A one-dimensional mixture of four Bose gases and one Fermi gas with contact repulsion

Spinless particles fill an infinite line, with ħ = 1, total density 1 and pair potentials λc δ(x − x′). We bound the ground-state energy per particle, E, at λ = 0.05, 0.1, 0.5 and 5.

Species | Density | Mass | c with A | c with B | c with C | c with D | c with E
A (boson) | 0.1 | 1 | 8 | 1 | 2 | 2 | 4
B (boson) | 0.2 | 1 | 1 | 3 | 1 | 2 | 1
C (boson) | 0.2 | 1 | 2 | 1 | 4 | 2 | 1
D (boson) | 0.2 | 1 | 2 | 2 | 2 | 5 | 1
E (fermion) | 0.3 | 1 | 4 | 1 | 1 | 1 | –

Bounds on E and e(γ) are rounded outwards (lower ones down, upper ones up). Gaps come from the printed numbers.

A Lieb–Liniger gas of density n, inverse mass μ and coupling g has the energy density μn³e(γ)/2, with γ = g/(μn). Here e rises from γ at weak coupling to π²/3, and is enclosed from its integral equation, at the unrounded γ. The lowest state of any symmetry is bosonic, so this is a lower bound for any set of species that share μ and g. Split H into such pieces, where the μ's of those that hold a species add to at most its 1/mass, and the g's of those that hold a pair to at most its λc. The pieces' energies add to a lower bound. Like fermions never meet, so their coupling counts as ∞.

λ | Piece | n | μ | g | γ | e(γ) ≥ | Energy
0.05 | ABCDE | 1 | 0.074 | 0.05 | 0.676 | 0.4691 | 0.01736
0.05 | ACD | 0.5 | 0.32 | 0.05 | 0.313 | 0.2446 | 0.00489
0.05 | AE | 0.4 | 0.047 | 0.15 | 7.98 | 2.144 | 0.00322
0.05 | BD | 0.4 | 0.32 | 0.05 | 0.391 | 0.2968 | 0.00304
0.05 | A | 0.1 | 0.559 | 0.15 | 2.68 | 1.265 | 0.00035
0.05 | B | 0.2 | 0.606 | 0.05 | 0.413 | 0.3110 | 0.00075
0.05 | C | 0.2 | 0.606 | 0.1 | 0.825 | 0.5503 | 0.00133
0.05 | D | 0.2 | 0.286 | 0.1 | 1.75 | 0.9593 | 0.00110
0.05 | E | 0.3 | 0.879 | ∞ | ∞ | 3.289 | 0.03903
So E ≥ 0.0710.
0.1 | ABCDE | 1 | 0.14 | 0.1 | 0.714 | 0.49066 | 0.03435
0.1 | ACD | 0.5 | 0.32 | 0.1 | 0.625 | 0.44027 | 0.00881
0.1 | AE | 0.4 | 0.094 | 0.3 | 7.98 | 2.1442 | 0.00645
0.1 | BD | 0.4 | 0.3 | 0.1 | 0.833 | 0.55472 | 0.00533
0.1 | A | 0.1 | 0.446 | 0.3 | 6.73 | 2.0106 | 0.00045
0.1 | B | 0.2 | 0.56 | 0.1 | 0.893 | 0.58554 | 0.00131
0.1 | C | 0.2 | 0.54 | 0.2 | 1.85 | 0.99767 | 0.00215
0.1 | D | 0.2 | 0.24 | 0.2 | 4.17 | 1.6180 | 0.00155
0.1 | E | 0.3 | 0.766 | ∞ | ∞ | 3.2898 | 0.03402
So E ≥ 0.0944.
0.5 | ABCDE | 1 | 0.43 | 0.5 | 1.16 | 0.7163 | 0.1540
0.5 | ACD | 0.5 | 0.28 | 0.5 | 3.57 | 1.491 | 0.0261
0.5 | AE | 0.4 | 0.29 | 1.5 | 12.9 | 2.482 | 0.0230
0.5 | BD | 0.4 | 0.29 | 0.5 | 4.31 | 1.646 | 0.0153
0.5 | B | 0.2 | 0.28 | 0.5 | 8.93 | 2.228 | 0.0025
0.5 | C | 0.2 | 0.29 | 1 | 17.2 | 2.649 | 0.0031
0.5 | E | 0.3 | 0.28 | ∞ | ∞ | 3.289 | 0.0124
So E ≥ 0.236. Unused coupling: AA 1.5, DD 1.
5 | ABCDE | 1 | 1 | 5 | 5.00 | 1.768 | 0.884
So E ≥ 0.88. Unused coupling: AA 35, AC 5, AD 5, AE 15, BB 10, BD 5, CC 15, CD 5, DD 20.

From above, a group of species shares one Lieb–Liniger wavefunction, with μ averaged over its particles and g over its pairs. Groups that overlap are independent, and add the mean field λc n n′ for each two of their species. Separate domains divide the line; n is then the density inside one, and its energy is weighted by its share.

λ | Group | Domain (share) | n | μ | g | γ | e(γ) ≤ | Energy
0.05 | A | 1 (1) | 0.1 | 1 | 0.4 | 4.00 | 1.585 | 0.00079
0.05 | B | 1 (1) | 0.2 | 1 | 0.15 | 0.750 | 0.5103 | 0.00204
0.05 | C | 1 (1) | 0.2 | 1 | 0.2 | 1.00 | 0.6393 | 0.00256
0.05 | D | 1 (1) | 0.2 | 1 | 0.25 | 1.25 | 0.7559 | 0.00302
0.05 | E | 1 (1) | 0.3 | 1 | ∞ | ∞ | 3.290 | 0.04442
Mean field adds 0.03000, so E ≤ 0.0829.
0.1 | A | 1 (1) | 0.1 | 1 | 0.8 | 8.00 | 2.147 | 0.00107
0.1 | B | 1 (1) | 0.2 | 1 | 0.3 | 1.50 | 0.8624 | 0.00345
0.1 | C | 1 (1) | 0.2 | 1 | 0.4 | 2.00 | 1.051 | 0.00420
0.1 | D | 1 (1) | 0.2 | 1 | 0.5 | 2.50 | 1.212 | 0.00485
0.1 | E | 1 (1) | 0.3 | 1 | ∞ | ∞ | 3.290 | 0.04442
Mean field adds 0.06000, so E ≤ 0.1180.
0.5 | A | 1 (0.15) | 2/3 | 1 | 4 | 6.00 | 1.919 | 0.0426
0.5 | BCD | 2 (0.85) | 12/17 | 1 | 11/9 | 1.73 | 0.9531 | 0.1425
0.5 | E | 2 (0.85) | 6/17 | 1 | ∞ | ∞ | 3.290 | 0.0615
Mean field adds 0.1059, so E ≤ 0.353.
5 | ABCD | 1 (0.67) | 70/67 | 1 | 580/49 | 11.3 | 2.397 | 0.916
5 | E | 2 (0.33) | 10/11 | 1 | ∞ | ∞ | 3.290 | 0.408
So E ≤ 1.33.

Method | λ = 0.05 | λ = 0.1 | λ = 0.5 | λ = 5
E ≥, pieces of one species (0.04 s per λ) | 0.0528 | 0.0579 | 0.073 | 0.08
E ≥, pieces of up to two species (0.2 s) | 0.0640 | 0.0799 | 0.161 | 0.27
E ≥, pieces of up to three species (0.3 s) | 0.0700 | 0.0918 | 0.214 | 0.50
E ≥, pieces of up to four species (0.5 s) | 0.0704 | 0.0930 | 0.225 | 0.70
E ≥, pieces of up to five species (0.4 s) | 0.0710 | 0.0944 | 0.236 | 0.88
E ≤, all independent | 0.0829 | 0.1180 | 0.374 | 3.09
E ≤, one group | 1.6450 | 1.6450 | 1.645 | 1.65
E ≤, all apart | 0.2380 | 0.3362 | 0.748 | 1.45
E ≤, best grouping | 0.0829 | 0.1180 | 0.353 | 1.33
best gap/upper bound | 14% | 20% | 33% | 34%